The saturation field of a spin-(½, 1) Heisenberg strip with two sites and one pentagon per cell

Each cell n ∈ ℤ has spins aₙ and bₙ of lengths ½ and 1 (ħ = 1), and

H = H₀ − h Sᶻ_total, with H₀ = Σₙ [aₙ·bₙ − 0.25 aₙ·aₙ₊₁ + bₙ·bₙ₊₂].

Bracket h_sat, the least h at which the polarized state is a ground state.

Bounds are rounded outwards (lower ones down, upper ones up), but values after ≈ are rounded to the nearest. Excesses come from the printed numbers, and the one after “up to” is rounded up.

The polarized state has ⟨H₀⟩ = 1/2 − 0.25 × 1/4 + 1 = 1.4375 per cell. A magnon (one spin lowered by a step) of momentum k costs an eigenvalue of h + T, where the Hermitian matrix T has

T_aa = −0.75 − 0.25 cos k, T_bb = −2.5 + 2 cos 2k, T_ab = 0.5√2.

With u = cos k, det(h + T) = h² + 4u²h − 0.25uh − 5.25h − u³ − 3u² + 1.125u + 2.875. This is h(h − 1.5) at k = 0 and h² − h − 0.25 at k = π. Over all k, the largest root in h occurs at k ≈ 0.500π. Below it a magnon lowers the energy, so h_sat ≥ h₁ ≈ 4.628907.

For each spin let ν = s − Sᶻ and β = S⁺/√(2s). Then, summing the quadratic form over sites, H = const + β†(h + T)β + V, with

V = Σₙ [ν(aₙ)ν(bₙ) − 0.25 ν(aₙ)ν(aₙ₊₁) + ν(bₙ)ν(bₙ₊₂) + (h − 2.5) ν(bₙ)(ν(bₙ) − 1)/2].

Magnons attract through ν(aₙ)ν(aₙ₊₁), so h₁ might not suffice.

N magnons that change H₀ by E prove h_sat ≥ −E/N. A site named twice is lowered twice. On Bloch sums of the magnon pairs b₁a₂, b₁b₂, b₁b₄ and b₁b₆ with momentum π, H₀ changes by [[−3.25, 0.5√2, 0, 0], [0.5√2, −7, 2, 0], [0, 2, −5, 2], [0, 0, 2, −5]], with lowest level at most −8.6547, so h_sat ≥ 4.3273, not yet above h₁. Each row below limits the span from the first magnon to the last, in sites ordered a₁, b₁, a₂, …, which cramps the larger N.

N | greatest span | states | momentum | mean span | h_sat ≥ | above h₁?
2 | 48 | 97 | π | 14.9 | 4.61366 | no
3 | 24 | 600 | 0.5π | 14.6 | 4.44360 | no
4 | 12 | 644 | 0 | 8.5 | 3.87332 | no
5 | 8 | 404 | 0.49π | 6.9 | 3.14297 | no
6 | 6 | 144 | π | 5.7 | 2.44093 | no

From above, H is the sum of the translates of

K = (1/2) (a₂·b₂ + a₃·b₃) − (1/4) a₂·a₃ + b₁·b₃ − h[(1/2) (aᶻ₂ + aᶻ₃) + (1/3) (bᶻ₁ + bᶻ₂ + bᶻ₃)],

whose polarized state lies below all its states with 1, 2, 3 and 4 magnons beyond h ≈ 6.473, 5.015, 3.785 and 2.986 respectively (no larger number needs more than the highest of these), so h_sat ≤ 6.473. Longer runs of sites, and added terms that cancel between translates, give these upper bounds:

best cluster tried of each length | equal shares | best terms added | excess over 4.62890 | time
b₁…b₃ | 6.473 | 4.62905 | 0.0032% | 0.1 s
b₁…a₄ | 6.518 | 4.62904 | 0.0030% | 0.2 s
b₁…b₄ | 4.833 | 4.62904 | 0.0030% | 0.8 s

So 4.62890 ≤ h_sat ≤ 4.62904, which leaves open an excess of up to 0.0029% over h₁. The upper bound comes from the row b₁…a₄, by a separate certificate that is not printed.

With coupling g on aₙ·bₙ + bₙ·bₙ₊₂:

g | h₁ | reached at | best upper bound on b₁…a₄
0.25 | 1.1521 | k ≈ 0.499π | 1.1522
0.5 | 2.3107 | k ≈ 0.499π | 2.3108
1.5 | 6.9475 | k ≈ 0.500π | 6.9477
2 | 9.2661 | k ≈ 0.500π | 9.2663
3 | 13.9035 | k ≈ 0.500π | 13.9037